Temple's bound for He₆H₂¹³⁺ as a piece of the simple cubic lattice

Nuclei 1–8, of charges 2, 1, 2, 2, 2, 2, 1, 2, are fixed at (0,0,0), (0,0,1), (0,1,1), (0,1,2), (1,0,1), (1,0,2), (1,1,2) and (1,1,3), in units of 0.6. An electron in ℝ³, at distances r₁, …, r₈ from them, has H = −½Δ − 2/r₁ − 1/r₂ − 2/r₃ − 2/r₄ − 2/r₅ − 2/r₆ − 1/r₇ − 2/r₈ in atomic units. We enclose its ground energy E from a trial function's mean ⟨H⟩ and variance σ².

Bounds are rounded outwards (lower ones down, upper ones up), and gaps come from the printed numbers. Each basis's ⟨H⟩ and Eckart's numerator are rounded up, and ρ and Eckart's denominator down.

The point group C₂h makes the sites within {1,8}, {2,7} and {3–6} equivalent. The distances, which the sums use unrounded, are
site | to 1 | to 2 | to 3 | to 4 | to 5 | to 6 | to 7 | to 8 | others' charge/distance, summed | ⟨H⟩ in its 1s orbital
1 | 0 | 0.6 | 0.849 | 1.34 | 0.849 | 1.34 | 1.47 | 1.99 | 11.0 | −12.2
2 | 0.6 | 0 | 0.6 | 0.849 | 0.6 | 0.849 | 1.04 | 1.47 | 17.0 | −10.7
3 | 0.849 | 0.6 | 0 | 0.6 | 0.849 | 1.04 | 0.849 | 1.34 | 14.3 | −14.7

The ground state has no node, so the group leaves it unchanged, and all trial functions below are invariant too. If ρ is at most the next level of that symmetry, then ⟨(H−E)(H−ρ)⟩ ≥ 0, so E ≥ ⟨H⟩ − σ²/(ρ − ⟨H⟩) once ⟨H⟩ < ρ. Birman–Schwinger with N Sturmian shells on each of the 8 sites and a bounded tail certifies these floors under the first three such levels:
N | lowest | second | third | time
2 | −20.9 | −18.2 | −15.1 | 20 ms
4 | −18.3 | −12.2 | −9.57 | 20 ms
6 | −18.1 | −11.5 | −9.26 | 70 ms
8 | −18.1 | −11.4 | −9.22 | 0.2 s
12 | −18.05 | −11.34 | −9.210 | 2.9 s
So take ρ = −11.4.

As a first trial function u, add up
e^(−4rᵢ²) + 2e^(−25rᵢ²) for i = 1,8;
8e^(−4rᵢ²) + e^(−25rᵢ²) for i = 2,7;
10e^(−4rᵢ²) + 5e^(−25rᵢ²) for i = 3–6.
With T = −½Δ and V = T − H, normalized u has ⟨T⟩ = 3.70, ⟨V⟩ = 21.47, ‖Tu‖² = 36.0, 2⟨Tu,Vu⟩ = 201.8 and ⟨V²⟩ = 492.7. So ⟨H⟩ is in [−17.77, −17.76] and σ² = ‖Hu‖² − ⟨H⟩² ≈ 36.0 − 201.8 + 492.7 − 315.5, from unrounded integrals, is at most 11.4, which gives E ≥ −17.77 − 11.4/6.36 ≥ −19.6.

Now give each site Gaussians with exponents 0.2×2.5ʲ, j = 0–31 for s, 1–10 for p, 1–6 for d and 2–4 for f, and keep their combinations of that symmetry; the interval integrals take 18 s. Temple uses the Ritz vector, and Lehmann's bound is Temple's maximized over the basis, which grows in j or in angular momentum, whichever gives the smaller σ². The split is the percentage of σ² within 0.04 of a site, from 0.04 to 0.4, and beyond 0.4 (uncertified).
basis | size | ⟨H⟩ | σ² ≤ | split | Temple | Lehmann | its gap/(−E)
s, j≤3 | 12 | −17.63 | 15.8 | 31/52/17 | −20.2 | −19.9 | 13%
s, j≤6 | 21 | −17.79 | 9.07 | 52/30/18 | −19.3 | −19.0 | 6.7%
s, j≤10 | 33 | −17.795 | 4.65 | 22/43/35 | −18.53 | −18.39 | 3.3%
sp, j≤10 | 103 | −18.031 | 1.25 | 77/14/9 | −18.22 | −18.20 | 0.94%
sp, j≤15 | 118 | −18.0318 | 0.380 | 28/43/29 | −18.090 | −18.073 | 0.23%
spd, j≤15 | 184 | −18.0394 | 0.110 | 92/4/4 | −18.056 | −18.056 | 0.092%
spd, j≤20 | 199 | −18.03946 | 0.0195 | 52/24/24 | −18.0424 | −18.0422 | 0.015%
spd, j≤25 | 214 | −18.03946 | 0.0105 | 11/45/44 | −18.0411 | −18.0408 | 0.0074%
spdf, j≤25 | 259 | −18.039626 | 0.00155 | 69/22/9 | −18.03986 | −18.03985 | 0.0012%
spdf, j≤31 | 277 | −18.0396266 | 0.000585 | 18/58/24 | −18.039715 | −18.039706 | 0.00044%
In the last row Temple's bound is 0.000585/6.64 ≈ 8.8×10⁻⁵ under ⟨H⟩, and beats the Sturmian floor −18.05.

Raising the top exponent from 186265 to 1.8×10⁷ divides σ² by 5.6 and lifts Temple's bound by 0.014, while the unrounded ⟨H⟩ moves by 2×10⁻⁸. A missing cusp costs variance in proportion to (charge × ψ)² at the site. The best ψ has |ψ| = 0.34 at {1,8}, |ψ| = 0.84 at {2,7} and |ψ| = 1.2 at {3–6}, which, counting every site, predicts shares of 4%, 5% and 91% (rounded to total 100%); within 0.04 of the sites, the row spd, j≤15 has 4%, 6% and 90%. In the row sp, j≤15, Lehmann's vector cuts Temple's error, measured from −18.0396266, 1.5-fold although only 96% of it is the wanted state; 4% is the last row's second Ritz state, at −11.3.

Leaving out some of the 277 functions moves the two unrounded bounds as follows:
left out | ⟨H⟩ rises by | Lehmann falls by
j>10 | 1.9×10⁻⁵ | 0.14
exponents up to 0.5 | 5.0×10⁻⁷ | 3.2×10⁻⁶
p | 0.0023 | 0.026
d | 0.0033 | 0.010
f | 0.00016 | 0.00092
those on {1,8} | 0.0034 | 0.0048
those on {2,7} | 0.0056 | 0.092
those on {3–6} | 0.11 | 0.42

The second level's floor from N = 2, −18.2, is under E itself and can't serve as ρ. With ρ = −12.2 from N = 4, Temple's last gap would be 0.00010 in place of 8.8×10⁻⁵. Ignoring symmetry, ρ couldn't exceed the first excited level, about −14.43 (uncertified), which would widen the gap at least 1.8-fold. Lehmann's method with two levels under ρ = −9.21 gives E ≥ −18.039687. Its floor for the second level of this symmetry, with the second Ritz value, puts that level in [−11.31362, −11.31339], which is [6.72600, 6.72630] above E. By Eckart's inequality, at most (⟨H⟩ − E)/(ρ − E) ≤ 6.1×10⁻⁵/6.63 ≤ 9.3×10⁻⁶ of the last Ritz vector's squared norm lies outside the true state. Altogether −18.039687 ≤ E ≤ −18.0396266.